The fourth electron miniband of a nonpolar ZnO/MgZnO superlattice with ten layers in 19.2 nm

At zero in-plane momentum, an electron's envelope u(z) has H = −(d/dz) p (d/dz) + V, with p = (38.1/m) meV nm² for a relative mass m. These model layers repeat without end:

layer | material | d (nm) | V (meV) | m
1 | Mg0.3Zn0.7O | 1 | 420 | 0.3
2 | ZnO | 3.5 | 0 | 0.24
3 | Mg0.3Zn0.7O | 0.5 | 420 | 0.3
4 | ZnO | 3.5 | 0 | 0.24
5 | Mg0.3Zn0.7O | 0.5 | 420 | 0.3
6 | ZnO | 3 | 0 | 0.24
7 | Mg0.3Zn0.7O | 0.5 | 420 | 0.3
8 | ZnO | 2.5 | 0 | 0.24
9 | Mg0.3Zn0.7O | 1.2 | 420 | 0.3
10 | ZnO | 3 | 0 | 0.24

Enclose miniband 4 for all Bloch vectors, in meV.

All bounds are rounded outwards (lower ones down, upper ones up). Widths, gaps and percentages come from the printed bounds.

A free (Neumann) cut lets u jump, so it can only lower the levels. A hard (Dirichlet) one forces u = 0, and can only raise them. Neither leaves any dependence on the Bloch vector. Cutting all ten interfaces leaves boxes with levels V + p(jπ/d)², from j = 0 if free and j = 1 if hard. Here p ≈ 127.0, 158.75, 127.0, 158.75, 127.0, 158.75, 127.0, 158.75, 127.0, 158.75 and pπ²/d² ≈ 1253, 127.9, 5014, 127.9, 5014, 174.1, 5014, 250.7, 870.4, 174.1. Rounded outwards, the free levels start 0, 0, 0, 0, 0 and the hard ones 128, 128, 175, 175, 251.

Cutting through the middles of layers 1, 3, 5, 7 and 9 leaves five wells.

between layers | lowest free levels ≥ | lowest hard levels ≤
1 and 3 | 45.2, 199.9 | 85.4, 342.4
3 and 5 | 38.1, 185.0 | 94.0, 376.7
5 and 7 | 45.5, 230.3 | 122.1, 489.8
7 and 9 | 69.7 | 140.7
9 and 1 | 67.1, 262.9 | 96.1, 385.5

Sorted, these put miniband 4 in [67.1, 122.1] and miniband 5 above 69.7, which doesn't separate them.

Each level is certified by a count. A layer's solution with end values u and w gives ⟨H − E⟩ = a(u² + w²) − 2buw, where q = √(|E − V|/p), a = pq cot qd and b = pq/sin qd (hyperbolic if E < V). Adding these forms gives an exact Schur complement, a cyclic matrix in which neighbouring interfaces couple by −b (the last by +b if u is antiperiodic). So the levels below E number Σ ⌊qd/π⌋, over layers with E > V, plus that matrix's negative pivots (Wittrick–Williams).

By Floquet theory the bottom of miniband 4 is the fourth antiperiodic level. At E = 82.2, with p and q unrounded in the later columns:

layer | E − V | q | qd | a | b
1 | −337.8 | 1.6309 | 1.631 | 223.63 | 84.32
2 | 82.2 | 0.7196 | 2.519 | −158.98 | 195.76
3 | −337.8 | 1.6309 | 0.815 | 307.95 | 227.89
4 | 82.2 | 0.7196 | 2.519 | −158.98 | 195.76
5 | −337.8 | 1.6309 | 0.815 | 307.95 | 227.89
6 | 82.2 | 0.7196 | 2.159 | −76.15 | 137.29
7 | −337.8 | 1.6309 | 0.815 | 307.95 | 227.89
8 | 82.2 | 0.7196 | 1.799 | −26.52 | 117.27
9 | −337.8 | 1.6309 | 1.957 | 215.56 | 59.71
10 | 82.2 | 0.7196 | 2.159 | −76.15 | 137.29

From the interface before layer 1, the diagonal is 147.48, 64.65, 148.97, 148.97, 148.97, 231.80, 231.80, 281.43, 189.04, 139.41 and the corner entry 137.29. These rounded entries have pivots 147, 16.4, −2182, 173, −72.8, 945, 212, 36.3, −190, 0.42, of the same signs as the exact ones, so the count is 0 + 3 = 3 and the bottom is above 82.2.

The top of miniband 4 is the fourth periodic level. At E = 87.9:

layer | E − V | q | qd | a | b
1 | −332.1 | 1.6171 | 1.617 | 222.21 | 84.87
2 | 87.9 | 0.7441 | 2.604 | −198.32 | 230.84
3 | −332.1 | 1.6171 | 0.809 | 307.08 | 228.30
4 | 87.9 | 0.7441 | 2.604 | −198.32 | 230.84
5 | −332.1 | 1.6171 | 0.809 | 307.08 | 228.30
6 | 87.9 | 0.7441 | 2.232 | −91.97 | 149.71
7 | −332.1 | 1.6171 | 0.809 | 307.08 | 228.30
8 | 87.9 | 0.7441 | 1.860 | −35.18 | 123.26
9 | −332.1 | 1.6171 | 1.941 | 214.02 | 60.24
10 | 87.9 | 0.7441 | 2.232 | −91.97 | 149.71

From the interface before layer 1, the diagonal is 130.24, 23.89, 108.76, 108.76, 108.76, 215.11, 215.11, 271.90, 178.84, 122.05 and the corner entry −149.71. These rounded entries have pivots 130, −31.4, 1805, 79.9, −558, 308, 142, −94.0, 340, −1.1, of the same signs as the exact ones, so the count is 0 + 4 = 4 and the top is below 87.9.

Bisecting on the same count gives the levels for each choice of cut:

cut at | bottom ≥ | top ≤ | excess over the last row's width | time
every interface | 0 | 175 | 3014% | –
every barrier | 67.1 | 122.1 | 879% | 0.9 s
middle of layer 1 only | 79.53 | 89.19 | 72% | 0.2 s on average
middle of layer 2 only | 82.1 | 115.2 | 489% | –
middle of layer 3 only | 80.89 | 88.02 | 27% | –
middle of layer 4 only | 79.7 | 111.8 | 471% | –
middle of layer 5 only | 81.99 | 89.59 | 35% | –
middle of layer 6 only | 81.0 | 98.4 | 210% | –
middle of layer 7 only | 79.5 | 104.5 | 345% | –
middle of layer 8 only | 82.07 | 90.85 | 56% | –
middle of layer 9 only | 81.87 | 89.98 | 44% | –
middle of layer 10 only | 80.6 | 114.7 | 507% | –
no cut | 82.23 | 87.85 | – | 0.1 s

The free cut in layer 1 loses about 2.7 at the bottom. Adding γu² just after it and subtracting γu² just before it changes nothing in the uncut crystal, but makes the bound 81.78 at γ = −370, 82.23 at γ = −750 and 82.11 at γ = −1500 meV nm. These γ are chosen from the uncut crystal's edge state, as about half, once and twice its p(du/dz)/u ≈ −748 there.

With no cut, the bottom is also at most 82.24 and the top at least 87.84, so the width lies in [5.60, 5.62]. Miniband 3 ends in [79.37, 79.38], so the gap below lies in [2.85, 2.87]. Miniband 5 starts in [115.63, 115.64], so the gap above lies in [27.78, 27.80].